Delsarte–Yudin bounds for 91 particles on the sphere S³ with the softened repulsion 1/(r² + 0.15)²

N = 91 classical particles lie on the unit sphere in ℝ⁴, and r is the chord between two. The energy E sums 1/(r² + 0.15)² over all 4095 pairs, and E₀ is its minimum.

Bounds are rounded outwards (lower ones down, upper ones up). Gaps come from the printed bounds, and shares of the gap are rounded so that they add up.

With t = x·y = 1 − r²/2, a pair has f(t) = 1/(2.15 − 2t)². The zonal polynomials of S³ are P₁ = t, P₂ = (4t² − 1)/3, P₃ = 2t³ − t, P₄ = (16t⁴ − 12t² + 1)/5, P₅ = (16t⁵ − 16t³ + 3t)/3, P₆ = (64t⁶ − 80t⁴ + 24t² − 1)/7, P₇ = 16t⁷ − 24t⁵ + 10t³ − t, … By the addition theorem, each structure factor S_k = 1 + (2/91) Σ_pairs P_k(t) is a sum of squares. For h = Σ c_k P_k,
E = 4140.5 c₀ − 45.5 h(1) + Σ_pairs (f − h) + 45.5 Σ_(k≥1) c_k S_k,
so E₀ ≥ 4140.5 c₀ − 45.5 h(1) if h ≤ f and c₁, c₂, … ≥ 0.

Where should h touch f? The uniform moments are ⟨t^j⟩ = 0, 1/4, 0, 1/8, 0, 5/64, 0, 7/128, 0, … If S₁ to S_m vanished, a particle's 90 partners would have Σ t^j = 91⟨t^j⟩ − 1 = −1, 87/4, −1, 83/8, −1, 391/64, −1, 509/128, −1, … up to j = m. Rule m, the Gauss or Radau quadrature for these sums, puts w partners at each root t of a polynomial. As f's derivatives are nonnegative, its Hermite interpolant there is an h ≤ f. Each has c_k ≥ 0, and proves E₀ ≥ 45.5 Σ w f. The last column is the rule's own 1 + Σ w P_(m+1)(t), which no real configuration can make negative. All entries are calculated from the unrounded t and w.
m | polynomial | t (w) | f(t) | lower bound | S_(m+1)
1 | 90t + 1 | −0.011 (90) | 0.2119 | 867 | −29
2 | (t + 1)(356t − 83) | −1 (17.83), 0.233 (72.17) | 0.05806, 0.3527 | 1205 | −32
3 | 344t² + 12t − 83 | −0.509 (44.42), 0.474 (45.58) | 0.09964, 0.6923 | 1637 | −16
4 | (t + 1)(498t² − 142t − 83) | −1 (6.29), −0.290 (49.54), 0.575 (34.17) | 0.05806, 0.1342, 1.000 | 1873 | −17
5 | 154t³ + 12t² − 73t − 2 | −0.715 (21.86), −0.027 (44.3), 0.665 (23.84) | 0.07800, 0.2057, 1.485 | 2102 | −10
6 | (t + 1)(1136t³ − 306t² − 426t + 51) | −1 (2.88), −0.554 (28.9), 0.114 (39.34), 0.709 (18.88) | 0.05806, 0.09422, 0.2709, 1.866 | 2219 | −10
7 | 976t⁴ + 160t³ − 672t² − 60t + 51 | −0.818 (11.71), −0.342 (31.06), 0.251 (32.36), 0.745 (14.86) | 0.06975, 0.1246, 0.3682, 2.293 | 2306.3 | −6.0
8 | (t + 1)(1360t⁴ − 224t³ − 816t² + 84t + 51) | −1 (1.49), −0.704 (16.86), −0.216 (30.61), 0.324 (28.05), 0.761 (13) | 0.05806, 0.07896, 0.1500, 0.4430, 2.540 | 2340.7 | −4.5
9 | 192t⁵ + 80t⁴ − 160t³ − 48t² + 24t + 3 | −0.884 (6.15), −0.563 (19.27), −0.110 (27.96), 0.371 (24.61), 0.770 (12.01) | 0.06514, 0.09319, 0.1780, 0.5042, 2.679 | 2354.8 | 0
The rule for m = 10 is the same. Rule 9 has S₁₁ = 8.8, S₁₂ = 2.5, S₁₃ = −4.8, S₁₄ = 0.79, S₁₅ = 0.87.

For an explicit h of degree 6, round the nodes to −1, −0.6, −0.6, 0.1, 0.1, 0.7, 0.7 (doubled where h is tangent). Calculated unrounded and shown to 4 decimals, f's divided differences are
order 0: 0.0581, 0.0891, 0.0891, 0.263, 0.263, 1.7778, 1.7778
order 1: 0.0776, 0.1064, 0.2484, 0.5395, 2.5247, 9.4815
order 2: 0.072, 0.2029, 0.4158, 3.3087, 11.5947
order 3: 0.119, 0.3042, 2.2253, 13.8101
order 4: 0.1684, 1.4778, 8.9114
order 5: 0.7702, 5.7182
order 6: 2.9106
h = 0.0581 + 0.0776(t + 1) + 0.072(t + 1)(t + 0.6) + 0.119(t + 1)(t + 0.6)² + 0.1684(t + 1)(t + 0.6)²(t − 0.1) + 0.7702(t + 1)(t + 0.6)²(t − 0.1)² + 2.9106(t + 1)(t + 0.6)²(t − 0.1)²(t − 0.7)
= 0.2111 + 0.4947t + 0.3065t² − 0.7556t³ + 0.923t⁴ + 4.554t⁵ + 2.9106t⁶
= 0.6305 + 1.54 P₁ + 1.9769 P₂ + 1.8992 P₃ + 1.4254 P₄ + 0.8539 P₅ + 0.3183 P₆.
Here f − h = (t + 1)(t + 0.6)²(t − 0.1)²(t − 0.7)² f⁽⁷⁾(ξ)/5040 ≥ 0, h(1) = 8.644 and E₀ ≥ 2217.

Rule 9 violates S₁₃ ≥ 0. Linear programs go further, with h ≤ f proved in interval arithmetic.
degree | k > 9 held at S_k ≈ 0 | nearest shells t (w) with w ≥ 0.01, uncertified | lower bound | next S_k ≤ −0.002 (k ≤ 28) | seconds
13 | 13 | −0.044 (22.92), 0.385 (23.11), 0.771 (11.79) | 2357.0 | S₁₄ = −2.7 | 0.08
14 | 13, 14 | 0.015 (16.91), 0.392 (22.23), 0.772 (11.73) | 2357.4 | S₁₅ = −3.3 | 0.08
15 | 13, 14, 15 | 0.165 (12.3), 0.419 (18.35), 0.773 (11.49) | 2359.31 | S₁₆ = −0.84 | 0.08
16 | 13, 14, 15, 16 | 0.194 (12.24), 0.424 (17.27), 0.773 (11.47) | 2359.39 | S₁₇ = −0.73 | 0.09
28 | 13, 14, 15, 16, 17, 25, 26 | 0.241 (11.79), 0.434 (15.42), 0.774 (11.42) | 2359.67 | – | 0.1

The best of 1000 numerical descents has, numerically, 25 kinds of site, with t from −0.953 to 0.826. Its verified energy gives 2359.67 ≤ E₀ ≤ 2369.00. Random positions average 3532, so the correlation energy (the amount that the upper bound saves) is 1163. Relative to the correlation energy, the gap is 129% at degree 1, 100% at 2, 63% at 3, 43% at 4, 23% at 5, 13% at 6, 5.4% at 7, 2.4% at 8, 1.2% at 9, 1.0% at 13, 1.0% at 14, 0.83% at 15, 0.83% at 16 and 0.80% at 28.

Of the remaining gap of 9.33, Σ (f − h) supplies 50.5% (all shares are uncertified, and from unrounded values). Here the trial's pairs are assigned to the relaxed optimum's nearest shell in t, for the first 7 of 9:
r | partners, relaxed | partners, trial | share of gap
0.673 | 11.4 | 11.87 | 46.0%
1.064 | 15.4 | 16.09 | 1.7%
1.232 | 11.8 | 11.56 | 0.2%
1.429 | 8.08 | 7.74 | under 0.1%
1.530 | 16.8 | 16.15 | under 0.1%
1.654 | 4.09 | 4.75 | under 0.1%
1.751 | 10.2 | 10.02 | under 0.1%
The S_k supply 49.5%, with 16.1% from those that the next table leaves out. Forbidding P_k at degree 28 adds the last column to the relative gap. A 0 means zero within the solvers' tolerance.
k | c_k | relaxed S_k | trial S_k | share of gap | loss
1 | 1.87 | 0 | 2.8×10⁻⁷ | under 0.1% | 169%
2 | 2.60 | 0 | 5.9×10⁻⁵ | 0.1% | 118%
7 | 0.785 | 0 | 0.0080 | 3.0% | 11%
8 | 0.359 | 0 | 0.065 | 11.4% | 3.8%
9 | 0.130 | 0 | 0.23 | 14.3% | 1.0%
10 | 0 | 1.8 | 2.2 | 0% | 0
11 | 0 | 5.7 | 4.7 | 0% | 0
12 | 0 | 1.1 | 0.84 | 0% | 0
17 | 0.00908 | 0 | 1.0 | 4.6% | 0.011%

No slack term can exceed the gap, so a ground state has every r ≥ 0.26 (by interval bounds on the last f − h; the trial's least is 0.590) and S₁ ≤ 9.33/(45.5c₁) ≤ 0.11, or |Σx| ≤ 3.2.